Ground-state conditions on ⟨Z⟩ for the spin-1/2 XY model in a field on the pendant-spin NiAs net, J = (1, 1, 1), h = 1.5

Spins 1/2 with Pauli matrices X, Y, Z sit on the infinite NiAs net with one extra site hanging from every site. Its 3D cell has eight sites (A1, A2, B1, B2, C1, C2, D1, D2), and B1(−1,0,0) is B1 shifted by (−1,0,0) cells. Each cell's 16 bonds form three symmetry classes:
class 1, J₁ = 1: A1–B1, A1–B1(−1,0,0), A1–B1(0,1,0), A1–B2, A1–B2(1,0,0), A1–B2(0,−1,0), A2–B1, A2–B1(−1,0,0), A2–B1(0,1,0), A2–B2(0,0,1), A2–B2(1,0,1), A2–B2(0,−1,1) (making a connected net)
class 2, J₂ = 1: A1–C2, A2–C1 (to the pendant sites, making dimers)
class 3, J₃ = 1: B1–D2, B2–D1 (to the pendant sites, making dimers)
H = Σ J (XᵢXⱼ + YᵢYⱼ) − h Σ Zᵢ counts each bond once, with h = 1.5. Bound m(C), the mean of ⟨Z⟩ over the C sites, from both sides, for every periodic state that has the least energy per site, e.

Bounds and ranges are rounded outwards (lower ends down, upper ends up), and a tiny safety margin can shift even round values. Widths and percentages come from the printed numbers.

Let t₁, t₂, t₃ be the means of ⟨XX + YY⟩ over each class and m(A), m(B), m(C), m(D) those of ⟨Z⟩ over each letter's sites. Then e = 1.5 t₁ + 0.25 t₂ + 0.25 t₃ − 0.375 m(A) − 0.375 m(B) − 0.375 m(C) − 0.375 m(D). Averaged over spin rotations about z, a bond has ⟨XX⟩ = ⟨YY⟩ = t/2. A ground state is stationary, ⟨[H, O]⟩ = 0 for any local O. It is also stable, ⟨P†[H, P]⟩ ≥ 0, as no local operator P can lower its energy (Bratteli–Kishimoto–Robinson). Both conditions are linear in the state, so they survive averaging over symmetries.

Call C1 site 0 and its neighbour A2 site 1. Then
  [H, X₀]/2i = −1.5 Y₀ − Z₀Y₁
  [H, Y₀]/2i = 1.5 X₀ + Z₀X₁
For P = aX₀ + ibY₀, stability reads a²(1.5 m(C) − 0.5 t₂) + 2ab(−1.5) + b²(1.5 m(C) − 0.5 t₂) ≥ 0 for all real a and b. In particular a = ±b gives 3m(C) − t₂ − 3 ≥ 0 and 3m(C) − t₂ + 3 ≥ 0.
Stationarity of Y₀X₁, with equivalent strings merged and B1 as site 2, is
  m(C) − m(A) − 6⟨Y₀Z₁Y₂⟩ = 0.

Any state bounds e from above. These repeat a unit along the given cell vectors, perhaps with commuting or disjoint gates on top, so that interval arithmetic can evaluate them on the infinite lattice.
optimized unit | repeated by | e ≤
eight unentangled spins | (1,0,0) (0,1,0) (0,0,1) | −2.4871
eight spins with 16 commuting gates exp(−iθSᶻSᶻ), one a bond, in local axes | (1,0,0) (0,1,0) (0,0,1) | −2.5689
one 16-site cluster | (1,2,0) (1,1,−1) (1,0,0) | −2.5372
one 16-site cluster joined by two 4-site gates | (1,2,0) (1,0,0) (0,0,1) | −2.5588

The matrix ⟨P†Q⟩ over any list of operators is positive semidefinite in every state. A ground state averaged over symmetries keeps its energy, so entries can be equated under translations and 24 point operations, and many vanish or coincide by spin symmetries and time reversal. Optimizing over the remaining entries, or moments, is a semidefinite program, whose dual certificate is verified in interval arithmetic. Lists are centred on A1, B1, C1 and D1, with 1 included, and reach is the sum of an operator's sites' distances from the centre, in bonds. This positivity uses X, Y, Z to reach 3 (288+276+102+96); H's own bond strings to reach 3 (86+86+14+14); other Pauli strings on bonds to reach 1 (49+49+7+7). Stability uses X, Y, Z to reach 1 (24+24+6+6); bond strings to reach 1 (63+63+9+9). The equations come from those short products O of two listed operators whose commutator needs no new moment. Each row minimizes and maximizes m(C), and also e where no trial energy is assumed.
row | constraints | moments | equations | m(C) | width, of the possible 2 | e | seconds for m(C)
1 | positivity, and e at most the unentangled state's | 1050 | 0 | 0.092 to 1.000 | 45% | ≥ −2.6558 | 5
2 | positivity, and e at most the best trial state's | 1050 | 0 | 0.353 to 1.000 | 32% | ≥ −2.6558 | 6
3 | positivity and stationarity, with no trial state | 1050 | 17 | −1.000 to 1.000 | 100% | −2.6502 to 2.6502 | 5
4 | row 3, and stability for P on one site | 1050 | 17 | 0.415 to 1.000 | 29% | −2.6502 to −1.4999 | 5
5 | row 3, and stability for sums of one-site operators | 1050 | 17 | 0.419 to 0.992 | 29% | −2.6502 to −1.4999 | 5
6 | row 5, with bond strings in those sums | 1254 | 29 | 0.454 to 0.984 | 27% | −2.6501 to −1.4999 | 6
7 | row 6 without stationarity | 1254 | 0 | 0.448 to 0.994 | 27% | −2.6526 to −1.4999 | 6
8 | row 6, and e at most the best trial state's | 1254 | 29 | 0.709 to 0.954 | 12% | ≥ −2.6501 | 8
9 | row 8 with longer lists | 2965 | 137 | 0.744 to 0.908 | 8.2% | ≥ −2.6346 | 40

Row 9 takes other Pauli strings on bonds to reach 3 (301+301+49+49) for positivity and X, Y, Z to reach 2 (102+96+24+24) for stability. The trial energy alone (row 2) leaves a window of 0.647, stability and stationarity alone (row 6) leave 0.53, and together (row 8) they leave 0.245. With no wavefunction at all, the conditions prove e ≤ −1.4999, which is weaker than even the unentangled state.

The rows' certificates aren't printed. Row 9 gives the best lower bound on e, and a trial state the best upper one. So −2.6346 ≤ e ≤ −2.5689, which is 0.0818 to 0.1475 below the unentangled state's −2.4871.
The result is 0.744 ≤ m(C) ≤ 0.908, from row 9. The unentangled state has 0.839, and the best trial state has 0.831. Row 8 also bounds other symmetry-averaged means:
mean | proved range
t₁ | −1.060 to −0.944
t₂ | −0.938 to −0.323
t₃ | −0.938 to −0.324
XX on A1–A2 (2 steps apart) | 0.254 to 0.648
XX on A1–A1(1,0,0) (2 steps apart) | 0.333 to 0.596
XX on A1–C1 (3 steps apart) | −0.421 to −0.062

At other fields, row 6 needs no trial state to give:
h | m(C) | e | width of e's range, relative to its lower end
0.5 | −0.401 to 0.956 | −2.2468 to −1.0013 | 55%
1 | 0.025 to 0.983 | −2.4163 to −1.0289 | 57%
2 | 0.717 to 0.988 | −2.9244 to −1.9999 | 32%
2.5 | 0.848 to 0.997 | −3.2285 to −2.4999 | 23%
3.5 | 0.945 to 1.000 | −3.9091 to −3.4999 | 10%